Contact forces on a line: energy bounds for AAAABBB with masses 1 : 3

Particles on a continuous line, at zero total momentum, have H = Σpᵢ²/2mᵢ − Σgᵢⱼ δ(xᵢ − xⱼ), with ħ = 1, masses m_A = 1 and m_B = 3, and couplings g_AA = −1, g_AB = 4 and g_BB = 1. Like particles are bosons. Bound the bottom E of the spectrum of AAAABBB, and test its stability.

Bounds given as decimals are rounded outwards (lower ones down, upper ones up), and decimal values of ε down. Percentages come from the printed numbers.

Pairs. If the kinetic energy is shared out as Σaᵢⱼpᵢⱼ², with pᵢⱼ conjugate to xᵢ − xⱼ, each attractive pair contributes at least −g²/4a. With μ the reduced mass, the naive a = 1/(12μ) drops the pairs' overall motion, and Hall and Post's a = (mᵢ + mⱼ)/(2μΣm) does not. Their optimized version also mixes spectators' momenta into each pᵢⱼ (particles are numbered alphabetically). Percentages are gaps to the best upper bound, relative to its size.
The attractive pairs AB and BB get a = (1/9, 1/18) and E ≥ 12 × (−36) + 3 × (−9/2) = −891/2 (272%), or a = (8/39, 2/13) and E ≥ 12 × (−39/2) + 3 × (−13/8) = −1911/8 (100%). With p₁₅ = (p₁ − p₅)/2 − (1/4)(p₂ + p₃ + p₄) − (2/11)(p₆ + p₇) and p₅₆ = (p₅ − p₆)/2, the shares can be a = (0.2962, 0.06228), rounded down, and E ≥ −174.1 (46%).

Orderings. Cut space into the orderings of the particles, and split each contact's g into shares y and y′ for the two orderings that meet there. In one ordering, give the particles numbers u that step up by y from left to right. Completing the squares |∂ᵢΨ + 2mᵢuᵢΨ|², with Σmu shifted to 0, absorbs those shares and leaves the energy ε = −2[Σmu² − (Σmu)²/Σm], so E ≥ min ε. One choice is y = g/2. Another is Barta's, 2mᵢuᵢ = −∂ᵢ ln ψ for ψ = exp(−Σκᵢⱼ|xᵢ − xⱼ|) with κ = μg, and then ε is ψ's local energy. Mirror images are counted together.
Here κ = −1/2 (AA), 3 (AB) and 3/2 (BB).
ordering | ε for y = g/2 | 2mu from ψ | its ε
AAAABBB | −292/13 | −15/2, −17/2, −19/2, −21/2, 9, 12, 15 | −479/2
AAABABB | −2062/13 | −15/2, −17/2, −19/2, 3, −9/2, 12, 15 | −365/2
AAABBAB | −124 | −15/2, −17/2, −19/2, 3, 6, 3/2, 15 | −311/2
AAABBBA | −502/13 | −15/2, −17/2, −19/2, 3, 6, 9, 15/2 | −317/2
AABAABB | −1516/13 | −15/2, −17/2, −3, −7/2, −9/2, 12, 15 | −287/2
AABABAB | −4162/13 | −15/2, −17/2, −3, −7/2, 6, 3/2, 15 | −233/2
AABABBA | −2332/13 | −15/2, −17/2, −3, −7/2, 6, 9, 15/2 | −239/2
AABBAAB | −1276/13 | −15/2, −17/2, −3, 0, 5/2, 3/2, 15 | −215/2
AABBABA | −2182/13 | −15/2, −17/2, −3, 0, 5/2, 9, 15/2 | −221/2
AABBBAA | −44 | −15/2, −17/2, −3, 0, 3, 17/2, 15/2 | −263/2
ABAAABB | −982/13 | −15/2, −9, −5/2, −7/2, −9/2, 12, 15 | −245/2
ABAABAB | −3196/13 | −15/2, −9, −5/2, −7/2, 6, 3/2, 15 | −191/2
ABAABBA | −1606/13 | −15/2, −9, −5/2, −7/2, 6, 9, 15/2 | −197/2
ABABAAB | −3334/13 | −15/2, −9, −5/2, 0, 5/2, 3/2, 15 | −173/2
ABABABA | −352 | −15/2, −9, −5/2, 0, 5/2, 9, 15/2 | −179/2
ABBAAAB | −892/13 | −15/2, −9, −6, 7/2, 5/2, 3/2, 15 | −191/2
BAAAABB | −460/13 | −15, −3/2, −5/2, −7/2, −9/2, 12, 15 | −239/2
BAAABAB | −2242/13 | −15, −3/2, −5/2, −7/2, 6, 3/2, 15 | −185/2
BAABAAB | −172 | −15, −3/2, −5/2, 0, 5/2, 3/2, 15 | −167/2
Halving is limited by ABABABA, where u = (0, 2, 4, 6, 8, 10, 12) and E ≥ −2[644 − 78²/13] = −352 (194%). Barta's choice is limited by AAAABBB, and gives E ≥ −479/2 (100%).

Best shares. Maximizing min ε, with y + y′ ≥ g at each contact, is a convex problem, whose solution is rounded here. The last column compares its multipliers with the orderings' probabilities in the best one-term trial state, each rounded so that they add up to 1.
ordering | y | ε | probability
AAAABBB | −0.5, −0.5, −0.5, 4.82, 0.5, 0.5 | −121.2 | 0.038 / 0.023
AAABABB | −0.5, −0.5, 3.56, −0.82, 2.89, 0.5 | −121.6 | 0.044 / 0.033
AAABBAB | −0.5, −0.5, 3.9, 0.5, 1.11, 1.12 | −121.6 | 0.056 / 0.047
AAABBBA | −0.5, −0.5, 4.24, 0.5, 0.5, 2.88 | −121.3 | 0.109 / 0.100
AABAABB | −0.5, 2.47, 0.44, −0.5, 3.26, 0.5 | −121.4 | 0.041 / 0.036
AABABAB | −0.5, 2.71, 0.1, 1.85, 0.74, 1.36 | −121.5 | 0.053 / 0.052
AABABBA | −0.5, 2.97, −0.24, 2.3, 0.5, 2.64 | −121.3 | 0.108 / 0.110
AABBAAB | −0.5, 3.03, 0.5, 2.15, −0.5, 1.69 | −121.4 | 0.055 / 0.056
AABBABA | −0.5, 3.3, 0.5, 1.7, 0.41, 2.31 | −121.5 | 0.117 / 0.121
AABBBAA | −0.5, 3.59, 0.5, 0.5, 3.59, −0.5 | −121.5 | 0.073 / 0.072
ABAAABB | 1.5, 1.53, −0.5, −0.5, 3.56, 0.5 | −121.2 | 0.028 / 0.030
ABAABAB | 1.67, 1.29, −0.5, 2.25, 0.44, 1.59 | −121.6 | 0.038 / 0.043
ABAABBA | 1.87, 1.03, −0.5, 2.7, 0.5, 2.41 | −121.4 | 0.081 / 0.092
ABABAAB | 1.88, 0.97, 0.95, 1.75, −0.5, 1.9 | −121.1 | 0.041 / 0.047
ABABABA | 2.1, 0.7, 1.3, 1.3, 0.7, 2.1 | −122.0 | 0.045 / 0.050
ABBAAAB | 2.18, 0.5, 3.05, −0.5, −0.5, 2.13 | −121.3 | 0.036 / 0.043
BAAAABB | 2.5, −0.5, −0.5, −0.5, 3.83, 0.5 | −121.4 | 0.012 / 0.014
BAAABAB | 2.33, −0.5, −0.5, 2.59, 0.17, 1.82 | −121.5 | 0.016 / 0.020
BAABAAB | 2.12, −0.5, 1.41, 1.41, −0.5, 2.12 | −121.5 | 0.009 / 0.011
So E ≥ −122.0, and with six decimals in y, E ≥ −121.4 (1.5%, 0.2 s).

Upper bounds. The state exp(−Σ c × gap between neighbours) is continuous if each rate c depends only on the two groups that the gap separates, and an ordering then has weight Π1/c, as does its mirror image.
Barta's ψ has c = 15/2 (A|AAABBB), 15 (B|AAAABB), 16 (AA|AABBB), 33/2 (AB|AAABB), 27 (BB|AAAAB), 51/2 (AAA|ABBB), 19 (AAB|AABB), 45/2 (ABB|AAAB) and 36 (BBB|AAAA), and the weighted mean of its ε gives E ≤ −117.2. Rates (7.5, 16, 15, 18, 26, 23, 21, 23, 32) give −118.8, and a sum of six such terms gives −119.6 (12 s).

Result. The same method bounds the fragments, whose energies are the break-up thresholds. For the whole cluster, −121.4 ≤ E ≤ −119.6. The thresholds obey E(AAABBB) ≥ −93.3, E(AABBB) + E(AA) ≥ −63.6, E(AAAABB) ≥ −59.1 and E(AAABB) + E(AB) ≥ −52.6, and the rest are no lower than the last, so AAAABBB is stable by at least 26.